Building the Kantorovich potential of four electrons on 8 sites of a square lattice

A finite lattice model has four electrons, at most one per site. The sites are A (0,0), B (1,0), C (0,1), D (1,1), E (2,1), F (0,2), G (1,2), H (2,2):

  A B
  C D E
  F G H

The Coulomb pair energy 36/r is rounded to w = 36, 25, 18, 16, 13 at squared distances r² = 1, 2, 4, 5, 8. The mean occupations are ρ = A 0.6, B 0.4, C 0.8, D 0.8, E 0.4, F 0.4, G 0.4, H 0.2. A plan is a mixture of configurations (lists of occupied sites) with these means, and V is the least mean repulsion of any plan. No quantum state with these occupations has less.

The pair energies are
   B  C  D  E  F  G  H
A 36 36 25 16 18 16 13
B    25 36 25 16 18 16
C       36 18 36 25 16
D          36 25 36 25
E             16 25 36
F                36 18
G                   36

Given any potential u on the sites, call a configuration's repulsion minus its sum of u its net energy. If c is the lowest of the 70 net energies, averaging gives V ≥ c + Σ u_i ρ_i. Start from the Hartree potential Σ_{j≠i} w_ij ρ_j, rounded: u = A 86, B 97, C 95, D 102, E 86, F 90, G 97, H 83. The lowest are ABFH, BCEG, with c = 117 − 86 − 97 − 90 − 83 = −239, so V ≥ −239 + 373.8 = 134.8.

If every lowest configuration has at most k electrons in a set S, but ρ(S) > k, raising u on S by δ gains δ(ρ(S) − k), until a fuller configuration ties. Each step scans many sets for an S with a large gain. It lists the configurations that are lowest, then one that ties with them soonest and its present net energy.
1. S = CD has ρ = 1.6 but gets at most 1 from ABFH, BCEG. BCDH has 2 there, at 154 − 97 − 95 − 102 − 83 = −223, so δ = 16. Now u = (86, 97, 111, 118, 86, 90, 97, 83), c = −255, V ≥ 144.4.
2. S = ACDE has ρ = 2.6 but gets 2 from BCDH, BCEG. ACDH has 3 there, at 151 − 86 − 111 − 118 − 83 = −247, so δ = 8. Now u = (94, 97, 119, 126, 94, 90, 97, 83), c = −271, V ≥ 149.2.
3. S = CDFG has ρ = 2.4 but gets 2 from ACDH, BCDH, BCEG. BCDG has 3 there, at 176 − 97 − 119 − 126 − 97 = −263, so δ = 8. Now u = (94, 97, 127, 134, 94, 98, 105, 83), c = −287, V ≥ 152.4.
4. S = ABCF has ρ = 2.2 but gets 2 from ACDH, BCDG, BCDH, BCEG. BCDF has 3 there, at 174 − 97 − 127 − 134 − 98 = −282, so δ = 5. Now u = (99, 102, 132, 134, 94, 103, 105, 83), c = −297, V ≥ 153.4.
5. S = ABDE has ρ = 2.2 but gets 2 from ACDH, BCDF, BCDG, BCDH, BCEG. ADEF has 3 there, at 136 − 99 − 134 − 94 − 103 = −294, so δ = 3. Now u = (102, 105, 132, 137, 97, 103, 105, 83), c = −303, V ≥ 154.
6. S = ACFG has ρ = 2.2 but gets at most 2 from ACDH, ADEF, BCDF, BCDG, BCDH, BCEG. ACDG has 3 there, at 174 − 102 − 132 − 137 − 105 = −302, so δ = 1. Now u = (103, 105, 133, 137, 97, 104, 106, 83), c = −305, V ≥ 154.2.

The lowest configurations can now be mixed into ρ, and such a plan attains the bound:
probability | configuration | repulsion | sum of u
0.2 | ACDG | 36 + 25 + 16 + 36 + 25 + 36 = 174 | 479
0.2 | ACDH | 36 + 25 + 13 + 36 + 16 + 25 = 151 | 456
0.2 | ADEF | 25 + 16 + 18 + 36 + 25 + 16 = 136 | 441
0.2 | BCDF | 25 + 36 + 16 + 36 + 36 + 25 = 174 | 479
0.2 | BCEG | 25 + 25 + 18 + 18 + 25 + 25 = 136 | 441
Hence V = 0.2·174 + 0.2·151 + 0.2·136 + 0.2·174 + 0.2·136 = 154.2, which is 32.96 below the mean field, Σ_{i<j} w_ij ρ_i ρ_j = 187.16. Relative to that 32.96, the gap was 59% initially, 30% after step 1, 5.5% after step 3 and 0.61% after step 5.